Concavity in a coupling for hard-core bosons on a wheel with seven spokes

The bonds ⟨ij⟩ are 1–2, 1–7, 1–8, 2–3, 2–8, 3–4, 3–8, 4–5, 4–8, 5–6, 5–8, 6–7, 6–8, 7–8. N bosons, at most one to a site, have H = Σ [V nᵢnⱼ − t(bᵢ†bⱼ + bⱼ†bᵢ)]. Bound the lowest eigenvalue E(V) over the whole range given, and at its midpoint the ground-state mean O of dH/dV, which is Σ nᵢnⱼ.
  (a) N = 3; t = 1; −5 ≤ V ≤ −3
  (b) N = 3; t = 3; −5 ≤ V ≤ −3
  (c) N = 3; t = 1; −3 ≤ V ≤ −1

Bounds are rounded outwards (lower ones down, upper ones up). Percentages come from the rounded numbers as printed.

(a) No off-diagonal element is positive, so by Perron–Frobenius some ground state is nonnegative and has every symmetry. Up to the site permutations (1 2 3 4 5 6 7) and (1 2)(3 7)(4 6), the amplitudes (with their weights) are ψ₁ on 11100000 (7), ψ₂ on 11010000 (14), ψ₃ on 11001000 (7), ψ₄ on 11000001 (7), ψ₅ on 10101000 (7), ψ₆ on 10100001 (7), ψ₇ on 10010001 (7). The weight w counts the configurations that share an amplitude. H is symmetric for the squared norm Σ wψ², and ⟨H⟩ = Σ wψ(Hψ)/Σ wψ². On the amplitudes, H acts as
  (Hψ)₁ = 2Vψ₁ − 2ψ₂ − 2ψ₄ − ψ₆
  (Hψ)₂ = −ψ₁ + (−1 + V)ψ₂ − ψ₃ − ψ₄ − ψ₅ − ψ₆ − ψ₇
  (Hψ)₃ = −2ψ₂ + Vψ₃ − ψ₄ − 2ψ₅ − 2ψ₇
  (Hψ)₄ = −2ψ₁ − 2ψ₂ − ψ₃ + 3Vψ₄ − 2ψ₆
  (Hψ)₅ = −2ψ₂ − 2ψ₃ − 2ψ₅ − 2ψ₆ − ψ₇
  (Hψ)₆ = −ψ₁ − 2ψ₂ − 2ψ₄ − 2ψ₅ + 2Vψ₆ − 2ψ₇
  (Hψ)₇ = −2ψ₂ − 2ψ₃ − ψ₅ − 2ψ₆ + (−2 + 2V)ψ₇

For any positive ψ, the lowest level is a weighted average of the entry-by-entry ratios Hψ/ψ, as the overlap of ψ with that nonnegative ground state shows. So the least ratio is a lower bound (Barta). Barta's bound at the two ends:
  at V = −5, ψ = (19, 11, 10, 47, 8, 25, 18) gives Hψ = (−331, −193, −171, −825, −126, −437, −316) and E ≥ −158/9 ≥ −17.56
  at V = −3, ψ = (28, 23, 22, 53, 20, 43, 40) gives Hψ = (−363, −298, −285, −687, −256, −558, −516) and E ≥ −558/43 ≥ −12.98
A minimum of linear functions is concave, so in between E lies above the chord through these bounds: E ≥ −6.11 + 2.29V.

The trial state (6, 4, 4, 13, 3, 8, 7) gives
  E ≤ [−1764 − 2520 − 1148 − 3640 − 945 − 3360 − 2401 + (504 + 224 + 112 + 3549 + 896 + 686)V]/(252 + 224 + 112 + 1183 + 63 + 448 + 343) = (−15778 + 5971V)/2625,
so −15.270 ≤ E(−4) ≤ −15.1. The midpoint's ground state is a trial state at both ends, so E(midpoint ± s) ≤ E(midpoint) ± sO. Thus (−12.98 + 15.1) ≤ O ≤ (−15.1 + 17.56), or 2.120 ≤ O ≤ 2.460. Numerically (uncertified) E(−4) ≈ −15.116 and O ≈ 2.278, so the range is 15% of |O|.

(b) Now
  (Hψ)₁ = 2Vψ₁ − 6ψ₂ − 6ψ₄ − 3ψ₆
  (Hψ)₂ = −3ψ₁ + (−3 + V)ψ₂ − 3ψ₃ − 3ψ₄ − 3ψ₅ − 3ψ₆ − 3ψ₇
  (Hψ)₃ = −6ψ₂ + Vψ₃ − 3ψ₄ − 6ψ₅ − 6ψ₇
  (Hψ)₄ = −6ψ₁ − 6ψ₂ − 3ψ₃ + 3Vψ₄ − 6ψ₆
  (Hψ)₅ = −6ψ₂ − 6ψ₃ − 6ψ₅ − 6ψ₆ − 3ψ₇
  (Hψ)₆ = −3ψ₁ − 6ψ₂ − 6ψ₄ − 6ψ₅ + 2Vψ₆ − 6ψ₇
  (Hψ)₇ = −6ψ₂ − 6ψ₃ − 3ψ₅ − 6ψ₆ + (−6 + 2V)ψ₇

Barta's bound at the two ends:
  at V = −5, ψ = (28, 30, 31, 45, 32, 48, 49) gives Hψ = (−874, −939, −956, −1404, −993, −1500, −1534) and E ≥ −1534/49 ≥ −31.31
  at V = −3, ψ = (31, 38, 40, 46, 45, 56, 59) gives Hψ = (−858, −1059, −1110, −1284, −1251, −1557, −1647) and E ≥ −1647/59 ≥ −27.92
The chord gives E ≥ −22.835 + 1.695V.

The trial state (8, 9, 9, 12, 10, 14, 14) gives
  E ≤ [−9408 − 28728 − 14742 − 17892 − 20580 − 28812 − 29988 + (896 + 1134 + 567 + 3024 + 2744 + 2744)V]/(448 + 1134 + 567 + 1008 + 700 + 1372 + 1372) = (−150150 + 11109V)/6601,
so −29.615 ≤ E(−4) ≤ −29.47. The ends then give (−27.92 + 29.47) ≤ O ≤ (−29.47 + 31.31), or 1.550 ≤ O ≤ 1.840. Numerically E(−4) ≈ −29.484 and O ≈ 1.682, so the range is 17% of |O|.

(c) Now
  (Hψ)₁ = 2Vψ₁ − 2ψ₂ − 2ψ₄ − ψ₆
  (Hψ)₂ = −ψ₁ + (−1 + V)ψ₂ − ψ₃ − ψ₄ − ψ₅ − ψ₆ − ψ₇
  (Hψ)₃ = −2ψ₂ + Vψ₃ − ψ₄ − 2ψ₅ − 2ψ₇
  (Hψ)₄ = −2ψ₁ − 2ψ₂ − ψ₃ + 3Vψ₄ − 2ψ₆
  (Hψ)₅ = −2ψ₂ − 2ψ₃ − 2ψ₅ − 2ψ₆ − ψ₇
  (Hψ)₆ = −ψ₁ − 2ψ₂ − 2ψ₄ − 2ψ₅ + 2Vψ₆ − 2ψ₇
  (Hψ)₇ = −2ψ₂ − 2ψ₃ − ψ₅ − 2ψ₆ + (−2 + 2V)ψ₇

Barta's bound at the two ends:
  at V = −3, ψ = (28, 23, 22, 53, 20, 43, 40) gives Hψ = (−363, −298, −285, −687, −256, −558, −516) and E ≥ −558/43 ≥ −12.98
  at V = −1, ψ = (31, 38, 40, 46, 45, 56, 59) gives Hψ = (−286, −353, −370, −428, −417, −519, −549) and E ≥ −549/59 ≥ −9.31
The chord gives E ≥ −7.475 + 1.835V.

The trial state (3, 3, 3, 5, 3, 5, 5) gives
  E ≤ [−441 − 1134 − 567 − 875 − 693 − 1225 − 1225 + (126 + 126 + 63 + 525 + 350 + 350)V]/(63 + 126 + 63 + 175 + 63 + 175 + 175) = (−6160 + 1540V)/840,
so −11.145 ≤ E(−2) ≤ −11. The ends then give (−9.31 + 11) ≤ O ≤ (−11 + 12.98), or 1.690 ≤ O ≤ 1.980. Numerically E(−2) ≈ −11.000 and O ≈ 1.833, so the range is 16% of |O|.